Free energy of the spin-½ Heisenberg antiferromagnet on the triangular lattice with two types of bond at T = 8

The infinite triangular lattice has sites A and B in each cell (x,y). With a bare letter meaning cell 0, the bonds of type 1 are the translates of A–A(0,1), A–B, A–B(0,−1) and B–B(0,1); those of type 2 are the translates of A–B(−1,0) and A–B(−1,−1). Each site has Pauli matrices σ = (X, Y, Z), and H is the sum of σᵢ·σⱼ over bonds of type 1 and 2 σᵢ·σⱼ over bonds of type 2. Bound f = −T ln tr e^(−H/T) per site.

Bounds are rounded outwards (lower ones down, upper ones up). Gaps and their scale Δ come from the printed numbers, and Δ is rounded up.

Cover the lattice with copies of a tile of N sites. The product of their Gibbs states gives Nf ≤ −T ln tr e^(−H_tile/T) + ⟨cut bonds⟩ (Gibbs–Bogoliubov).

The tile 1 = B, 2 = A(1,0) has these levels.
total spin 0: −6
total spin 1: 2
The trace is e^(3/4) + 3e^(−1/4) ≈ 4.4534, and the cut bonds average zero, so f ≤ −5.9746.

The tile 1 = B(0,−1), 2 = A(1,−1), 3 = B, 4 = A(1,0), repeated by (1,0) and (0,2), has these levels.
total spin 0: −12, −4
total spin 1: −2 − 2√5, −4, −2 + 2√5
total spin 2: 8
The trace is e^(3/2) + 3e^(0.80902) + 4e^(1/2) + 3e^(−0.30902) + 5e^(−1) ≈ 21.856, so f ≤ −6.1689.

The tile 1 = B(0,−1), 2 = A(1,−1), 3 = B, 4 = A(1,0), 5 = B(0,1), 6 = A(1,1), repeated by (1,0) and (0,3), has these levels.
total spin 0: −18, −4 − 2√17, −10, −6, −4 + 2√17
total spin 1: −13.767, −11.529, −10, −8.662, −4.980, −2.551, −0.786, 2.508, 7.766
total spin 2: the characteristic polynomial has the factor E³ − 10E² − 16E + 48, and the levels are −2.677, 2 − 2√3, 1.622, 2 + 2√3, 11.055
total spin 3: 14
With them unrounded, the trace is e^(9/4) + 3e^(1.72) + e^(1.53) + 3e^(1.44) + 4e^(5/4) + … ≈ 107.51, so f ≤ −6.2367.

These are the bounds from the tiles found to keep the most squared coupling, with times that leave out that search.
N | bonds kept | f ≤ | time
2 | 1 of 6 | −5.9746 | <0.01 s
4 | 5 of 12 | −6.1689 | <0.01 s
6 | 9 of 18 | −6.2367 | <0.01 s
8 | 13 of 24 | −6.2706 | 0.02 s
10 | 17 of 30 | −6.2910 | 0.1 s
12 | 21 of 36 | −6.3046 | 2 s

Now order the sites by y, then x, then letter. Give each a shield, a few earlier sites, and let h be its bonds to earlier sites. By strong subadditivity, f is at least the mean over sites of ⟨h⟩ − T[S(site and shield) − S(shield)]. Each term alone is at least −T ln λmax(R), where R is e^(−h/T) traced over the site.
A has the earlier neighbours B(−1,0), B(0,−1), A(0,−1), B(−1,−1), and R has eigenvalues 2.000, 2.138 (×3), 2.165, 2.462 (×3), 2.621 (×3), 3.093 (×5). Its shield then grows by B(1,−1), A(1,−1).
B has the earlier neighbours A, B(0,−1), and R has eigenvalues 2.000, 2.138 (×3). Its shield then grows by B(1,−1), B(−1,0), A(1,−1), B(2,−1).
So −4 ln(3.093 × 2.138) gives f ≥ −7.56. The Markov entropy decomposition instead minimizes that mean over density matrices that agree wherever their images under H's symmetries overlap, with shields grown to k sites. Its gap to the best tiling's f ≤ −6.3046 is given relative to Δ = 0.997, the most that the best lower bound lets f lie below −T ln 2.
k | unknown averages | f ≥ | gap/Δ | time
2 | 25 | −6.6746 | 37% | 0.2 s
3 | 30 | −6.6553 | 35% | 0.2 s
4 | 47 | −6.6146 | 31% | 0.2 s
5 | 173 | −6.5448 | 24% | 1 s
6 | 664 | −6.5413 | 24% | 8 s

These are some uncertified averages in the density matrices that attain those bounds, with a dash where none of them holds the sites.
average | k = 2 | k = 3 | k = 6
⟨XX⟩ on A, A(0,1) | −0.082 | −0.088 | −0.060
⟨XX⟩ on A, B | −0.153 | −0.142 | −0.111
⟨XX⟩ on A, B(−1,0) | −0.227 | −0.226 | −0.221
⟨ZZ⟩ on B(−1,0), B(0,−1) | 0.115 | −0.0002 | 0.015
⟨ZZ⟩ on B(−1,0), A(0,−1) | 0.250 | 0.278 | 0.033
⟨ZZ⟩ on B(0,−1), B(−1,−1) | 0.240 | 0.252 | 0.045
⟨ZZ⟩ on A, B(1,−1) | – | −0.162 | −0.009

With translations as the only lattice symmetry, k = 5 gives −6.5505. For comparison, the high-temperature series −T ln 2 − 9T⁻¹ + 5T⁻² + (109/2)T⁻³ is no bound. It is set beside the bounds on f here.
T | k = 5 ≥ | tiles ≤ | series
32 | −22.457 | −22.388 | −22.455
16 | −11.627 | −11.496 | −11.620
8 | −6.545 | −6.304 | −6.486
4 | −4.480 | −4.052 | −3.859
2 | −3.932 | −3.238 | 2.176